A two-dimensional donor with Rashba coupling, in a Zeeman field

In effective atomic units, H = ½p² + 2(σ_xp_y − σ_yp_x) − 2σ_z − 1/r, with Pauli matrices σ. Enclose E, the second level with J_z = L_z + σ_z/2 = 1/2, in the 2D continuum.

Bounds, including intermediate ones, are rounded outwards (lower ones down, upper ones up), and each ε up to which W ≥ 0 is proved is rounded down. Gaps and percentages come from the printed numbers.

Without the attraction, H₀ has the lowest band ½p² − √((2p_y)² + (2p_x)² + 2²). At its minimum the spin makes an angle with the field whose cosine is 0.5, and the energy is E₀ = −2²/2 − 2²/8 = −2.5.

Giving 0.13p² to the attraction puts its second level in this sector, n = 3/2, at −(2/9)/0.26. Then the band of H₀ − 0.13p² starts at −2²/1.48 − 0.74·2²/8 ≥ −3.0728. Together, E ≥ −3.9276.

To prove E ≥ ε, show that H − ε has at most one negative eigenvalue. For a share t of the kinetic energy, write H − ε = [t(p² + λ²)/2 − 1/r] + W. The bracket is diagonal in the Sturmians, which are Coulomb functions with the common exponent λ and ⟨1/r⟩ = 1. Its entries are tλn − 1, with n = radial nodes + |m| + ½, so only the first few are negative. If W ≥ 0, then W ≥ WP(PWP)⁻¹PW for any projector P (Aronszajn), and with P on a few Sturmians that leaves a finite matrix.

Now P takes all Sturmians with n ≤ N. The upper bound is Rayleigh–Ritz's in the same shells, with its own λ, and both are checked in interval arithmetic.
N | functions | λ | t | lower | upper | gap/binding | seconds, given λ
3/2 | 3 | 1.7 | 0.28 | −3.55 | −2.22 | 2.4 | 0.009
5/2 | 5 | 2.2 | 0.18 | −3.29 | −2.81 | 0.88 | 0.009
9/2 | 9 | 2.2 | 0.14 | −3.097 | −3.000 | 0.18 | 0.009
13/2 | 13 | 2.2 | 0.13 | −3.0529 | −3.0363 | 0.031 | 0.009
19/2 | 19 | 2.2 | 0.129 | −3.04396 | −3.04302 | 0.0017 | 0.01
27/2 | 27 | 2.2 | 0.128 | −3.0435018 | −3.0434856 | 3.0e-5 | 0.01
39/2 | 39 | 2.2 | 0.12 | −3.043495529 | −3.043495502 | 5.0e-8 | 0.01
The binding energy obeys 0.543495502 ≤ E₀ − E ≤ 0.543495529, and relative gaps use its lower end. The earlier lower bound falls short of the best upper one by 163% (shared kinetic energy).

At N = 27/2 and λ = 2.2, a small t leaves more Sturmians with tλn < 1, and a large t makes W ≥ 0 fail sooner:
t | 1/(tλ) | W ≥ 0 is proved up to ε = | lower
0.01 | 45.5 | −2.5395 | none found
0.03 | 15.2 | −2.6195 | none found
0.07 | 6.49 | −2.7850 | −3.043539
0.128 | 3.55 | −3.0394 | −3.0435018
0.25 | 1.82 | −3.6467 | −3.647

The best Ritz function's moments (uncertified) are ⟨1/r⟩ ≈ 0.908, ⟨r⟩ ≈ 1.42, ⟨σ_xp_y − σ_yp_x⟩ ≈ −1.40 and ⟨σ_z⟩ ≈ 0.597. The weights of abs(m) = 0 and 1 are 0.7985 and 0.2015.

Other levels, bounded the same way:
sector | level | lower | upper | level − E ≥ | ≤
J_z = −1/2 | 1 | −4.77055 | −4.77054 | −1.72706 | −1.72704
J_z = 3/2 | 1 | −3.49406 | −3.49405 | −0.45057 | −0.45055
J_z = −3/2 | 1 | −3.28333 | −3.28329 | −0.23984 | −0.23979
J_z = 1/2 | 1 | −6.01399 | −6.01365 | −2.97050 | −2.97015

Varying the Zeeman field:
Zeeman field | E₀ | binding at least | at most
0 | −2 | 0.41295 | 0.41297
1 | −2.125 | 0.45665 | 0.45666
2 | −2.5 | 0.54349 | 0.54350
4 | −4 | 0.58421 | 0.58422
8 | −8 | 0.36951 | 0.36952
So the binding energy isn't monotonic in it.